Single positivity conditions for spinless fermions on a graph of five sites and five bonds

The c are fermion operators, and n = c†c. There are N particles. Enclose the lowest eigenvalue E₀ of
  H = 4n₁n₂ + 4n₂n₃ + 4n₂n₄ + 4n₃n₄ + 4n₄n₅ − (c†₁c₂ − c†₂c₃ − c†₂c₄ − c†₃c₄ + c†₄c₅ + h.c.); N = 2

H is unchanged by complex conjugation and the site permutation (1 5)(2 4). Average the ground state over the group that these generate, and write ≃ between operators that then have equal means. Then H ≃ −4c†₁c₂ + 4c†₂c₃ + 2c†₂c₄ + 8n₁n₂ + 8n₂n₃ + 4n₂n₄. The aim is to write this as a constant plus positive multiples of operators P with ⟨P⟩ ≥ 0. Below, |A|² is A†A. The standard conditions D, Q and G are A†A for A made of cc, c†c† and c†c, while T1 and T2 are A†A + AA† for ccc and c†cc.

With inequalities on single sites and bonds, the operators are
  P₁ = 2 − Σn ≃ 2 − 2n₁ − 2n₂ − n₃ (mean 0)
  P₂ = n₁n₂ (D)
  P₃ = |n₁(1 − n₂) − c†₁c₂|² = n₁ + n₂ − 2n₁n₂ − (c†₁c₂ + h.c.) ≃ n₁ + n₂ − 2c†₁c₂ − 2n₁n₂
  P₄ = n₂n₃ (D)
  P₅ = (1 − n₂)(1 − n₃) = 1 − n₂ − n₃ + n₂n₃ (Q)
  P₆ = |n₂(1 − n₃) + c†₂c₃|² = n₂ + n₃ − 2n₂n₃ + (c†₂c₃ + h.c.) ≃ n₂ + n₃ + 2c†₂c₃ − 2n₂n₃
  P₇ = n₂n₄ (D)
  P₈ = (1 − n₂)(1 − n₄) = 1 − n₂ − n₄ + n₂n₄ ≃ 1 − 2n₂ + n₂n₄ (Q)
  P₉ = |n₂(1 − n₄) + c†₂c₄|² = n₂ + n₄ − 2n₂n₄ + (c†₂c₄ + h.c.) ≃ 2n₂ + 2c†₂c₄ − 2n₂n₄
Then 2H ≃ 2P₁ + 24P₂ + 4P₃ + 22P₄ + 2P₅ + 4P₆ + 9P₇ + 3P₈ + 2P₉ − 9, so E₀ ≥ −9/2 = −4.5.

Allowing triangles too, the new operators are
  P₁₀ = (1 − n₁)(1 − n₂) = 1 − n₁ − n₂ + n₁n₂ (Q)
  P₁₁ = |c₂ + c₃ + c₄|² = n₂ + n₃ + n₄ + (c†₂c₃ + c†₂c₄ + c†₃c₄ + h.c.) ≃ 2n₂ + n₃ + 4c†₂c₃ + 2c†₂c₄
  P₁₂ = n₂n₃n₄ + (1 − n₂)(1 − n₃)(1 − n₄) = 1 − n₂ − n₃ − n₄ + n₂n₃ + n₂n₄ + n₃n₄ ≃ 1 − 2n₂ − n₃ + 2n₂n₃ + n₂n₄ (T1)
Then H ≃ 10P₂ + 2P₃ + 6P₄ + 3P₇ + 2P₁₀ + P₁₁ + P₁₂ − 3, so E₀ ≥ −3.

For an upper bound, take the state (unnormalized; a ket lists its sites' occupations, and its own creation operators stand in the order of those sites):
  3|10100⟩ − 5|10010⟩ − 5|10001⟩ + |01100⟩ − 2|01010⟩ − 5|01001⟩ + |00110⟩ + 3|00101⟩ on sites 1, 2, 3, 4 and 5, with ⟨c†₁c₂⟩ = ⟨c†₄c₅⟩ = 38/99, ⟨c†₂c₃⟩ = ⟨c†₃c₄⟩ = −17/99, ⟨c†₂c₄⟩ = −1/99, ⟨n₁n₂⟩ = ⟨n₄n₅⟩ = 0, ⟨n₂n₃⟩ = ⟨n₃n₄⟩ = 1/99, ⟨n₂n₄⟩ = 4/99
This gives −4·(38/99) + 4·(−17/99) + 2·(−1/99) = −74/33 from the hopping and 8·(1/99) + 4·(4/99) = 8/33 from the interaction. So ⟨H⟩ = −2.

Hence −3 ≤ E₀ ≤ −2, a gap of 45% of the energy that the trial state gains by hopping (2.242). Numerically (uncertified) E₀ ≈ −2.0153, so the lower bound has 98% of the slack.